Two bosons on a ring with two barriers

Two bosons (ħ = m = 1) move in the continuum on a ring of circumference 10, with −5 ≤ x ≤ 5, in the potential v(x) = 2χ[−1.5, −0.5] + χ[0.75, 1.25], where χ is 1 on its interval and 0 elsewhere. They have the Gaussian repulsion w(r) = 4 exp(−4r²) along the chord r = (10/π)|sin(πΔx/10)|. E is the lowest level without flux. What does a flux Φ of half a quantum do?

Bounds, including those on one-particle levels, are rounded outwards (lower ones down, upper ones up). Tabulated gaps come from the printed numbers.

The lowest one-particle levels are:
Φ | orbital | free wavenumber | energy to first order in v | certified at least
0 | 1 | 0 | 0 + 0.250 | 0.064
0 | 2, 3 | ±(1/5)π | 0.197 + 0.250 ± 0.150 | 0.263, 0.500
0 | 4, 5 | ±(2/5)π | 0.790 + 0.250 ± 0.172 | 0.879, 1.134
½ | 1, 2 | ±(1/10)π | 0.049 + 0.250 ± 0.217 | 0.067, 0.246
Dropping w gives E ≥ 2 × 0.064 = 0.128.

A preliminary trial state gives E ≤ 0.31. Bazley's inequality w ≥ P[P(w + c)⁻¹P]⁻¹P − c holds for any projection P and shift c > 0. If P keeps the orbital products with energy under the cutoff 0.31 + c, all others stay at or above 0.31, and a finite matrix gives the bound. For the orbitals (1,1) alone, ⟨w⟩ ≈ 0.591 would become 1/3.640 − 0.2 ≈ 0.075 at c = 0.2. The cutoff 0.51 keeps (1,1) and (1,2), where 1/(w + 0.2) ≈ [[3.640, −0.045], [−0.045, 3.224]]. From unrounded entries and orbital energies, H becomes [[0.2032, 0.0038], [0.0038, 0.4385]], which gives 0.203. The best trial state's main configurations in the first eight orbitals have these uncertified weights.
orbitals | energy | in that matrix's lowest state | in the best trial state
(1,1) | 2 × 0.064 = 0.128 | 0.9997 | 0.7260
(2,2) | 2 × 0.263 = 0.526 | left out | 0.1612
(1,3) | 0.064 + 0.500 = 0.564 | left out | 0.0857
(3,3) | 2 × 0.500 = 1.000 | left out | 0.0101
(2,4) | 0.263 + 0.879 = 1.142 | left out | 0.0035
(4,4) | 2 × 0.879 = 1.758 | left out | 0.0020
(2,5) | 0.263 + 1.134 = 1.397 | left out | 0.0017
all others | – | 0.0003 | 0.0098

Rayleigh–Ritz gives upper bounds, and gaps are relative to w's effect, 0.177.
c | cutoff | states | lower | upper | gap | time
0.2 | 0.51 | 2 | 0.20 | 0.72 | 294% | 20 ms
1 | 1.31 | 9 | 0.281 | 0.325 | 25% | 20 ms
3 | 3.31 | 24 | 0.3008 | 0.3104 | 5.4% | 20 ms
10 | 10.31 | 82 | 0.30437 | 0.30491 | 0.31% | 30 ms
30 | 30.31 | 249 | 0.304495 | 0.304515 | 0.011% | 70 ms
So 0.304495 ≤ E ≤ 0.304515. Even without w, the enclosures of the orbital energies would leave a gap of 7.6×10⁻⁶. The trial state has ⟨w⟩ ≈ 0.0402 and largest natural occupations 1.607, 0.336, 0.050, 0.004.

The same method encloses the other state.
state | bound without w | main orbitals and weight | lower | upper | minus E
lowest level at Φ = ½ | 0.134 | (1,1), 71% | 0.318265 | 0.318280 | [0.013750, 0.013785]
The flux raises the ground state by between 0.013750 and 0.013785.

Other repulsions give:
w | ground state at Φ = 0 | at Φ = ½ | shift
0.4 exp(−4r²) | [0.17858, 0.17861] | [0.18652, 0.18654] | [0.00791, 0.00796]
exp(−4r²) | [0.22748, 0.22750] | [0.23770, 0.23772] | [0.01020, 0.01024]
2 exp(−4r²) | [0.27028, 0.27031] | [0.28259, 0.28262] | [0.01228, 0.01234]
6 exp(−4r²) | [0.31876, 0.31879] | [0.33302, 0.33305] | [0.01423, 0.01429]